Mean-field theory and entanglement in a compass model in a field on an open chain of four sites

Each site has a spin ½ with Pauli matrices X, Y, Z, and a string is a product of these. Is the lowest energy of a product of single-site states also a lower bound on the lowest eigenvalue E₀?
  (a) H = −2Z₁Z₂ − 2X₂X₃ − 2Z₃Z₄ − Z₁ − Z₂ − Z₃ − Z₄
  (b) H = X₁X₂ − 2Z₂Z₃ + X₃X₄ − Y₁ − Y₂ − Y₃ − Y₄
  (c) H = −X₁X₂ − Z₂Z₃ − X₃X₄ − Z₁ − Z₂ − Z₃ − Z₄

Bounds are rounded outwards (lower ones down, upper ones up). Percentages come from the rounded numbers as printed.

(a) Such a product, with Bloch vectors (xᵢ, yᵢ, zᵢ), has the energy E = −2z₁z₂ − 2x₂x₃ − 2z₃z₄ − z₁ − z₂ − z₃ − z₄. Each vector has length at most 1, so with one Lagrange multiplier for each site,
  L = 3z₁² + 3(x₂² + z₂²) + 3(x₃² + z₃²) + 3z₄² ≤ 12,
and completing the squares gives
  2E + L + 4 = (1/3)(3x₂ − 2x₃)² + (5/3)x₃² + (1/3)(3z₁ − 2z₂ − 1)² + (5/3)(z₂ − 1)² + (1/3)(3z₃ − 2z₄ − 1)² + (5/3)(z₄ − 1)².
So every product of single-site states, and every mixture of them, has E ≥ −(12 + 4)/2 = −8.

Now allow entanglement, and take these blocks side by side (unnormalized, with Z = 1 on ↑):
  6|↑↑↑⟩ + |↑↓↓⟩ on sites 1, 2 and 3, with ⟨Z₁⟩ = 1, ⟨Z₂⟩ = ⟨Z₃⟩ = ⟨Z₁Z₂⟩ = 35/37, ⟨X₂X₃⟩ = 12/37
  |↑⟩ on site 4, with ⟨Z₄⟩ = 1
A term's mean is the product of its parts' means in the blocks. This gives ⟨H⟩ = −2·(35/37) − 2·(12/37) − 2·(35/37) − 1 − 35/37 − 35/37 − 1 = −308/37 ≤ −8.3243. That is 4.1% deeper than the bound on products. So mean-field theory gives no lower bound, and every ground state is entangled.

On any set of mutually anticommuting strings P, Σ⟨P⟩² ≤ 1, because the operator Σ⟨P⟩P has the mean Σ⟨P⟩² and squares to that same number. These inequalities can be added with weights. The weighted sets
  1 × {Z₁}
  2 × {Z₁Z₂, X₂X₃}
  1 × {X₂X₃, Z₂}
  1 × {X₂X₃, Z₃}
  1 × {Z₄}
  2 × {X₂X₃, Z₃Z₄}
add up to 2⟨Z₁Z₂⟩² + 6⟨X₂X₃⟩² + 2⟨Z₃Z₄⟩² + ⟨Z₁⟩² + ⟨Z₂⟩² + ⟨Z₃⟩² + ⟨Z₄⟩² ≤ 8. By Cauchy–Schwarz, with each squared coupling divided by its coefficient in that sum,
  ⟨H⟩² ≤ 8·(4/2 + 4/6 + 4/2 + 1 + 1 + 1 + 1) = 208/3,
so all states have ⟨H⟩ ≥ −4√39/3 ≥ −8.3267.

Hence −8.3267 ≤ E₀ ≤ −8.3243, a gap of 0.029% of the trial energy's depth below the spectrum's mean (at 0). Numerically (uncertified) E₀ ≈ −8.32456, so the lower bound has 89% of the slack.

(b) Here E = x₁x₂ − 2z₂z₃ + x₃x₄ − y₁ − y₂ − y₃ − y₄. With
  L = (x₁² + y₁²) + 2(x₂² + y₂² + z₂²) + 2(x₃² + y₃² + z₃²) + (x₄² + y₄²) ≤ 6,
we have
  2E + L + 3 = (x₁ + x₂)² + x₂² + (x₃ + x₄)² + x₃² + (y₁ − 1)² + (y₄ − 1)² + 2(z₂ − z₃)² + (1/2)(2y₂ − 1)² + (1/2)(2y₃ − 1)².
So every product of single-site states has E ≥ −(6 + 3)/2 = −9/2 = −4.5.

Now allow entanglement, and start from the state with Y₁ = Y₂ = Y₃ = Y₄ = 1. With c = cos θ and s = sin θ, U = exp(iθG/2) has U†PU = cP + i·sPG if P anticommutes with G. Apply U in turn for
  G = X₂Z₃, c₁ = 21/29, s₁ = −20/29
  G = X₃Z₄, c₂ = 24/25, s₂ = −7/25
  G = Z₁X₂, c₃ = 24/25, s₃ = −7/25
Only products of the fixed strings have nonzero means in the starting state, so ⟨X₁X₂⟩ = s₃ = −7/25, ⟨Z₂Z₃⟩ = −s₁c₂c₃ = 2304/3625, ⟨X₃X₄⟩ = s₂ = −7/25, ⟨Y₁⟩ = c₃ = 24/25, ⟨Y₂⟩ = c₁c₃ = 504/725, ⟨Y₃⟩ = c₁c₂ = 504/725, ⟨Y₄⟩ = c₂ = 24/25. This gives ⟨H⟩ = −7/25 − 2·(2304/3625) − 7/25 − 24/25 − 504/725 − 504/725 − 24/25 ≤ −5.1415. That is 14% deeper than the bound on products, so the ground state is entangled.

The weighted sets
  2 × {X₁X₂, Y₁}
  3 × {X₁X₂, Z₂Z₃, Y₂}
  3 × {Z₂Z₃, X₃X₄, Y₃}
  2 × {X₃X₄, Y₄}
add up to 5⟨X₁X₂⟩² + 6⟨Z₂Z₃⟩² + 5⟨X₃X₄⟩² + 2⟨Y₁⟩² + 3⟨Y₂⟩² + 3⟨Y₃⟩² + 2⟨Y₄⟩² ≤ 10. By Cauchy–Schwarz,
  ⟨H⟩² ≤ 10·(1/5 + 4/6 + 1/5 + 1/2 + 1/3 + 1/3 + 1/2) = 82/3,
so all states have ⟨H⟩ ≥ −5.2282.

Hence −5.2282 ≤ E₀ ≤ −5.1415, a gap of 1.7% of the trial energy's depth below the spectrum's mean (at 0). Numerically E₀ ≈ −5.1775, so the lower bound has 58% of the slack.

(c) Here E = −x₁x₂ − z₂z₃ − x₃x₄ − z₁ − z₂ − z₃ − z₄. With
  L = (x₁² + z₁²) + 2(x₂² + z₂²) + 2(x₃² + z₃²) + (x₄² + z₄²) ≤ 6,
we have
  2E + L + 4 = (x₁ − x₂)² + x₂² + (−x₃ + x₄)² + x₃² + (z₁ − 1)² + (z₄ − 1)² + (1/2)(2z₂ − z₃ − 1)² + (3/2)(z₃ − 1)².
So every product of single-site states has E ≥ −(6 + 4)/2 = −5.

Now allow entanglement, and take these blocks side by side:
  6|↑↑⟩ + |↓↓⟩ on sites 1 and 2, with ⟨Z₁⟩ = ⟨Z₂⟩ = 35/37, ⟨X₁X₂⟩ = 12/37
  6|↑↑⟩ + |↓↓⟩ on sites 3 and 4, with ⟨Z₃⟩ = ⟨Z₄⟩ = 35/37, ⟨X₃X₄⟩ = 12/37
This gives ⟨H⟩ = −12/37 − (35/37)·(35/37) − 12/37 − 35/37 − 35/37 − 35/37 − 35/37 = −7293/1369 ≤ −5.3272. That is 6.5% deeper than the bound on products, so the ground state is entangled.

The weighted sets
  2 × {X₁X₂, Z₁}
  2 × {X₁X₂, Z₂}
  1 × {X₁X₂, Z₂Z₃}
  1 × {Z₂Z₃, X₃X₄}
  2 × {X₃X₄, Z₃}
  2 × {X₃X₄, Z₄}
add up to 5⟨X₁X₂⟩² + 2⟨Z₂Z₃⟩² + 5⟨X₃X₄⟩² + 2⟨Z₁⟩² + 2⟨Z₂⟩² + 2⟨Z₃⟩² + 2⟨Z₄⟩² ≤ 10. By Cauchy–Schwarz,
  ⟨H⟩² ≤ 10·(1/5 + 1/2 + 1/5 + 1/2 + 1/2 + 1/2 + 1/2) = 29,
so all states have ⟨H⟩ ≥ −√29 ≥ −5.3852.

Hence −5.3852 ≤ E₀ ≤ −5.3272, a gap of 1.1% of the trial energy's depth below the spectrum's mean (at 0). Numerically E₀ ≈ −5.3285, so the lower bound has 98% of the slack.